Anticommuting sets for six Majorana fermions with seven couplings

The γᵢ are Hermitian, with γᵢγⱼ + γⱼγᵢ = 2δᵢⱼ, and act on 8 states, of both fermion parities. A string is a Hermitian product such as iγ₁γ₂, and squares to 1. Enclose the lowest eigenvalue E₀ of
  (a) H = iγ₂γ₅ + γ₁γ₂γ₃γ₆ − γ₁γ₂γ₄γ₆ + γ₁γ₃γ₄γ₆ + γ₁γ₄γ₅γ₆ + γ₂γ₃γ₄γ₅ + γ₃γ₄γ₅γ₆
  (b) H = −iγ₂γ₅ + γ₁γ₂γ₃γ₆ + γ₁γ₂γ₄γ₆ + γ₁γ₃γ₄γ₆ − γ₁γ₄γ₅γ₆ + γ₂γ₃γ₄γ₅ + γ₃γ₄γ₅γ₆

Bounds are rounded outwards (lower ones down, upper ones up). Percentages come from the rounded numbers as printed.

(a) Giving each term its own lowest eigenvalue, E₀ ≥ −7. These terms anticommute:
  iγ₂γ₅ with γ₁γ₂γ₃γ₆, γ₁γ₂γ₄γ₆, γ₁γ₄γ₅γ₆, γ₃γ₄γ₅γ₆
  γ₁γ₂γ₃γ₆ with γ₁γ₂γ₄γ₆, γ₁γ₃γ₄γ₆
  γ₁γ₂γ₄γ₆ with γ₁γ₃γ₄γ₆, γ₁γ₄γ₅γ₆
  γ₁γ₃γ₄γ₆ with γ₁γ₄γ₅γ₆, γ₃γ₄γ₅γ₆
  γ₁γ₄γ₅γ₆ with γ₃γ₄γ₅γ₆
  γ₂γ₃γ₄γ₅ with γ₃γ₄γ₅γ₆
A sum Σ aP of mutually anticommuting strings squares to Σ a², so it is at least −√(Σ a²). Splitting the terms into such groups,
  iγ₂γ₅ + γ₁γ₂γ₃γ₆ − γ₁γ₂γ₄γ₆ ≥ −√(1 + 1 + 1) = −√3
  γ₁γ₃γ₄γ₆ + γ₁γ₄γ₅γ₆ + γ₃γ₄γ₅γ₆ ≥ −√(1 + 1 + 1) = −√3
  γ₂γ₃γ₄γ₅ ≥ −1
and E₀ ≥ −1 − 2√3 ≥ −4.4642.

Putting a = ⟨P⟩ gives Σ⟨P⟩² ≤ 1 on any such set. These inequalities can be added with weights, even where the sets overlap. The weighted sets
  3 × {γ₁γ₂γ₃γ₆, γ₁γ₂γ₄γ₆, γ₁γ₃γ₄γ₆}
  1 × {iγ₂γ₅, γ₁γ₂γ₄γ₆, γ₁γ₄γ₅γ₆}
  2 × {iγ₂γ₅, γ₁γ₄γ₅γ₆, γ₃γ₄γ₅γ₆}
  2 × {γ₂γ₃γ₄γ₅, γ₃γ₄γ₅γ₆}
add up to 3⟨iγ₂γ₅⟩² + 3⟨γ₁γ₂γ₃γ₆⟩² + 4⟨γ₁γ₂γ₄γ₆⟩² + 3⟨γ₁γ₃γ₄γ₆⟩² + 3⟨γ₁γ₄γ₅γ₆⟩² + 2⟨γ₂γ₃γ₄γ₅⟩² + 4⟨γ₃γ₄γ₅γ₆⟩² ≤ 8. By Cauchy–Schwarz, with each squared coupling divided by its coefficient in that sum,
  ⟨H⟩² ≤ 8·(1/3 + 1/3 + 1/4 + 1/3 + 1/3 + 1/2 + 1/4) = 56/3,
so E₀ ≥ −2√42/3 ≥ −4.3205.

For an upper bound, start from the state with iγ₃γ₄ = iγ₂γ₅ = iγ₁γ₆ = −1. With c = cos θ and s = sin θ, U = exp(iθG/2) has U†PU = cP + i·sPG if P anticommutes with G. Apply U in turn for
  G = iγ₂γ₄, c₁ = 21/29, s₁ = 20/29
  G = iγ₂γ₃, c₂ = 15/17, s₂ = 8/17
  G = iγ₂γ₆, c₃ = 24/25, s₃ = −7/25
Only products of the fixed strings have nonzero means in the starting state, so ⟨iγ₂γ₅⟩ = ⟨γ₁γ₃γ₄γ₆⟩ = −c₁c₂c₃ = −1512/2465, ⟨γ₁γ₂γ₃γ₆⟩ = −s₁ = −20/29, ⟨γ₁γ₂γ₄γ₆⟩ = c₁s₂ = 168/493, ⟨γ₁γ₄γ₅γ₆⟩ = −s₁c₃ = −96/145, ⟨γ₂γ₃γ₄γ₅⟩ = −c₃ = −24/25, ⟨γ₃γ₄γ₅γ₆⟩ = s₃ = −7/25. This gives ⟨H⟩ = −1512/2465 − 20/29 − 168/493 − 1512/2465 − 96/145 − 24/25 − 7/25 ≤ −4.1592.

Hence −4.3205 ≤ E₀ ≤ −4.1592, a gap of 3.9% of the trial energy's depth below the spectrum's mean (at 0). Numerically (uncertified) E₀ ≈ −4.1923, so the lower bound has 79% of the slack. In the numerical ground state the sets have Σ⟨P⟩² ≈ 0.98, 0.91, 0.91, 0.97. Equality in the bound would need, among other things, ⟨γ₁γ₂γ₄γ₆⟩ ≈ 0.46 and ⟨γ₃γ₄γ₅γ₆⟩ ≈ −0.46, where that state has 0.37 and −0.37.

(b) Term by term, E₀ ≥ −7. Grouping the terms,
  −iγ₂γ₅ + γ₁γ₂γ₃γ₆ + γ₁γ₂γ₄γ₆ ≥ −√(1 + 1 + 1) = −√3
  γ₁γ₃γ₄γ₆ − γ₁γ₄γ₅γ₆ + γ₃γ₄γ₅γ₆ ≥ −√(1 + 1 + 1) = −√3
  γ₂γ₃γ₄γ₅ ≥ −1
and E₀ ≥ −1 − 2√3 ≥ −4.4642.

The weighted sets
  3 × {γ₁γ₂γ₃γ₆, γ₁γ₂γ₄γ₆, γ₁γ₃γ₄γ₆}
  1 × {iγ₂γ₅, γ₁γ₂γ₄γ₆, γ₁γ₄γ₅γ₆}
  2 × {iγ₂γ₅, γ₁γ₄γ₅γ₆, γ₃γ₄γ₅γ₆}
  2 × {γ₂γ₃γ₄γ₅, γ₃γ₄γ₅γ₆}
add up to 3⟨iγ₂γ₅⟩² + 3⟨γ₁γ₂γ₃γ₆⟩² + 4⟨γ₁γ₂γ₄γ₆⟩² + 3⟨γ₁γ₃γ₄γ₆⟩² + 3⟨γ₁γ₄γ₅γ₆⟩² + 2⟨γ₂γ₃γ₄γ₅⟩² + 4⟨γ₃γ₄γ₅γ₆⟩² ≤ 8. By Cauchy–Schwarz,
  ⟨H⟩² ≤ 8·(1/3 + 1/3 + 1/4 + 1/3 + 1/3 + 1/2 + 1/4) = 56/3,
so E₀ ≥ −2√42/3 ≥ −4.3205.

For an upper bound, start from the state with iγ₃γ₄ = iγ₂γ₅ = iγ₁γ₆ = 1. Apply U in turn for
  G = iγ₂γ₃, c₁ = 15/17, s₁ = −8/17
  G = iγ₂γ₆, c₂ = 12/13, s₂ = −5/13
Then ⟨iγ₂γ₅⟩ = c₁c₂ = 180/221, ⟨γ₁γ₂γ₃γ₆⟩ = ⟨γ₁γ₄γ₅γ₆⟩ = 0, ⟨γ₁γ₂γ₄γ₆⟩ = s₁ = −8/17, ⟨γ₁γ₃γ₄γ₆⟩ = −c₁c₂ = −180/221, ⟨γ₂γ₃γ₄γ₅⟩ = −c₂ = −12/13, ⟨γ₃γ₄γ₅γ₆⟩ = s₂ = −5/13. This gives ⟨H⟩ = −180/221 − 8/17 − 180/221 − 12/13 − 5/13 = −753/221 ≤ −3.4072.

Hence −4.3205 ≤ E₀ ≤ −3.4072, a gap of 27% of the trial energy's depth below the spectrum's mean (at 0). Numerically E₀ ≈ −3.5262, so the lower bound has 87% of the slack. In the ground state the sets have Σ⟨P⟩² ≈ 0.90, 0.87, 0.87, 0.82. Equality in the bound would need, among other things, ⟨γ₁γ₄γ₅γ₆⟩ ≈ 0.62, ⟨γ₁γ₂γ₃γ₆⟩ ≈ −0.62 and ⟨γ₂γ₃γ₄γ₅⟩ ≈ −0.93, where that state has 0.03, −0.17 and −0.74.